Replacing an exponential by a rational function for a Yukawa well in three dimensions

(a) A particle in three dimensions has H = −∇² + V with V = −4/r − 36e^(−r)/r (ħ²/2m = 1). E₀ is its lowest energy with angular momentum ℓ = 1. Enclose E₀ using only rational arithmetic for the lower bound.
(b) As in (a), with ℓ = 3.

Bounds are rounded outwards (lower ones down, upper ones up). Gaps and percentages come from the rounded numbers as printed.

(a) Writing ψ = rYf(r), with Y a spherical harmonic, makes f a radial function in 5 dimensions, with ∇²f = f″ + 4f′/r and weight r⁴.

For real W(r), integrating ‖f′ + Wf‖² by parts gives H = A†A + U, with A = d/dr + W and U = V + div W − W², where div W = W′ + 4W/r (it is enough to treat f that vanish near r = 0). As A†A ≥ 0, E₀ ≥ inf U, and a number lies under U if the difference can be written with no negative term. Cutting the series of e^r makes the well deeper, so V may be replaced by a rational function under it.

With V ≥ −4/r − 36/(r + r²) and W = 3(22r + 27)/(8(r + 1)),
  div W − W² = −3(1452r³ + 2860r² + 659r − 864)/(64r(r + 1)²)
  r(r + 1)²(U + 143/2) = 55r³/16 + 79r²/16 − 217r/64 + 1/2 = (r − 3/10)²(55r/16 + 3) + 4(r − 19/80)² + 7/1600 ≥ 0
so E₀ ≥ −143/2 = −71.5.

With V ≥ −4/r − 36/(r + r² + r³/2) and W = 3(22r + 27)/(8(r + 1)),
  div W − W² = −3(1452r³ + 2860r² + 659r − 864)/(64r(r + 1)²)
  r(r + 1)²(r² + 2r + 2)(U + 69) = 15r⁵/16 + 29r⁴/16 + 2039r³/64 + 787r²/32 − 345r/32 + 1 = (r − 1/6)²(15r³/16 + 17r²/8 + 781r/24 + 5095/144) + 47r/432 + 89/5184 ≥ 0
so E₀ ≥ −69.

Upper bound. With the true V, f = e^(−ar) has ⟨H⟩ = a² − 2a − 18a(2a/(2a + 1))⁴, least near a = 9.81. For a = 39/4, E₀ ≤ 1521/16 − 39/2 − (351/2)(39/41)⁴ < −68.118.

So −69.000 ≤ E₀ ≤ −68.118, a gap of 0.92% of the kinetic energy (96.2). Numerically (uncertified) E₀ ≈ −68.1282. On the same scale the lower bounds −71.500 and −69.000 miss it by 3.5% and 0.91%, and the upper by 0.011%.

(b) Writing ψ = r³Yf(r), with Y a spherical harmonic, makes f a radial function in 9 dimensions, with ∇²f = f″ + 8f′/r and weight r⁸.

For real W(r), integrating ‖f′ + Wf‖² by parts gives H = A†A + U, with A = d/dr + W and U = V + div W − W², where div W = W′ + 8W/r (it is enough to treat f that vanish near r = 0).

With V ≥ −4/r − 36/(r + r²) and W = 2(r + 3)/(r + 1),
  div W − W² = −4(r + 2)(r² − 6)/(r(r + 1)²)
  r(r + 1)²(U + 7) = 3r³ + 2r² − 13r + 8 = (r − 1)²(3r + 8) ≥ 0
so E₀ ≥ −7.

With V ≥ −4/r − 36/(r + r² + r³/2) and W = (5r + 18)/(3(r + 1)),
  div W − W² = −(r + 3)(25r² − 15r − 144)/(9r(r + 1)²)
  r(r + 1)²(r² + 2r + 2)(U + 141/40) = 269r⁵/360 − 191r⁴/90 + 3883r³/360 − 131r²/60 − 459r/20 + 16 = (r − 1)²[(r − 4)²(269r/360 + 1) + 87r²/20 + 869r/180] + r²/90 + 4r/15 ≥ 0
so E₀ ≥ −141/40 > −3.53.

Upper bound. With the true V, f = e^(−ar) has ⟨H⟩ = a² − a − 9a(2a/(2a + 1))⁸, least near a = 3.68. For a = 7/2, E₀ ≤ 49/4 − 7/2 − (63/2)(7/8)⁸ < −2.07.

So −3.53 ≤ E₀ ≤ −2.07, a gap of 11% of the kinetic energy (13.2). Numerically (uncertified) E₀ ≈ −2.197. On the same scale the lower bounds −7.00 and −3.53 miss it by 36% and 10%, and the upper by 0.96%.